Two-orbital bosons with pair exchange on the chain at filling 1

Each site of the infinite chain holds any number of bosons a and b, with n = n_a + n_b. A site has 2 neighbours.
H = −Σ_⟨ij⟩ K_ij + Σ u_i, with K_ij = a_i†a_j + b_i†b_j + h.c. and u = 6.6n(n − 1) − 0.6(a†² + b†²)(a² + b²).
Bound e, the lowest energy per site at mean density ⟨n⟩ = 1.

Bounds and percentage ranges are rounded outwards (lower ends down, upper ends up). Gaps and other percentages come from the printed numbers.

Anderson's bound writes H as a sum of overlapping cluster Hamiltonians h, each at least its lowest level. A chemical potential handles the density: replacing u by v = u − n shifts e by −1. Each h conserves N = Σ n, so small N can be diagonalized (levels at or near the minimum are rounded down, to certified floors). For the tail of large N, h is bounded by a sum of one-site floors, since ±K_ij ≤ n_i + n_j, and (a†² + b†²)(a² + b²) ≤ n² gives u ≥ −6.6n + 6n².
A bond has h = −K₁₂ + ½(v₁ + v₂). On |b, b⟩, |a, b⟩, |a, a⟩, |b², 0⟩, |ab, 0⟩, |a², 0⟩ (symmetrized) it is [−1, 0, 0, −2, 0, 0; 0, −1, 0, 0, −2, 0; 0, 0, −1, 0, 0, −2; −2, 0, 0, 5, 0, −0.6; 0, −2, 0, 0, 5.6, 0; 0, 0, −2, −0.6, 0, 5]. For N = 0…2 the lowest levels are 0, −1.5, −1.6601. For whole n the floor is 3n² − 4.8n ≥ 5n − 7.6 on each end, so h ≥ 5N − 15.2, which is at least −0.2 from N = 3 on. So e ≥ 1 − 1.6601 ≥ −0.661.

For the star of bonds around a site, let h be 0.79u − 3.64n at the centre, plus the mean of 0.21u − 0.02n − K over its 2 neighbours. For N = 0…5 the lowest levels are 0, −3.773, −4.059, −4.0793, −3.267, −2.065. For whole n the floor is 4.74n² − 9.854n ≥ 2n − 7.114 on the centre and 0.63n² − 1.203n ≥ 2n − 3.939 on each of 2 tips, so h ≥ 2N − 14.992, which is at least −2.992 from N = 6 on. The stars add up to H with u replaced by u − 3.66n, so e ≥ 3.66 − 4.0793 ≥ −0.420.

Trial states bound e from above. The best Gutzwiller product of one-site states that was found has n = 1. On-site energy 0 and hopping 0 give e ≤ 0.000. Products of clusters of 2 sites, holding 1/2 of the bonds, give −0.179. A pair gas starts from n = 1 everywhere, each site in its lowest state, with energy 0. Exciting a bond to the normalized first-order correction to its two sites costs Δ = 11.76, with matrix element τ = 1.990. Let ψ be the square root of a distribution that excites disjoint bonds with weight y² each, y = 0.16. As ψ ≥ 0 and no off-diagonal element of H is positive, other hops can be dropped, and a bond that is excited with probability w adds at most w(Δ − 2τ/y). The monomer–dimer recursion gives w ≥ 0.02378. With 1 bond per site that adds at most −0.311, so e ≤ −0.311. Matrix-product states of bond dimension 2, 4, 8 and 12 give −0.177, −0.335, −0.338 and −0.338.

In the table, a cluster's bonds first have equal weights within a class, each with its share of its ends. Then each u, n and bond gets its own weight. The chemical potential is optimized for every entry. Sectors up to the listed N are certified one by one, on symmetric states, which hold the lowest level by Perron–Frobenius. An asterisk means that the tail's floor is reached, so a higher N could do better. Gaps from the reweighted bounds to −0.338 are relative to T = 0.671, the size of the hopping energy in the matrix-product state.
clusters | sites | N ≤ | states in the largest sector | e ≥ (equal) | e ≥ (reweighted) | gap | seconds
bonds | 2 | 18 | 670 | −0.661 | −0.661 | 48% | 0.1
stars | 3 | 6 | 246 | −0.458 | −0.420 | 12% | 0.1
4 consecutive sites | 4 | 9 | 5720 | −0.421 | −0.370 | 4.8% | 1
5 consecutive sites | 5 | 11 | 84232 | −0.398 | −0.353* | 2.2% | 46

For the 5 consecutive sites, leaving the weights of n, of u or of the bonds unoptimized gives −0.376, −0.391 or −0.374. With all weights free, also making equivalent sites agree on every P(n) up to n = 4 gives −0.351. Thus −0.351 ≤ e ≤ −0.338, and the Gutzwiller bound is too high by 50% to 53% of T.

With the hopping scaled by s, using reweighted 4 consecutive sites:
s | e ≥ | Gutzwiller e ≤
1/4 | −0.023 (limited by the tail) | 0.000
1/2 | −0.090 | 0.000
3/4 | −0.205 | 0.000
5/4 | −0.586 | −0.074
3/2 | −0.850 | −0.262
2 | −1.493 | −0.823
As e is concave in s, the true hopping energy at s = 1 is at least (−0.586 + 0.338)/0.25 = −0.992 and at most (−0.338 + 0.205)/0.25 = −0.532.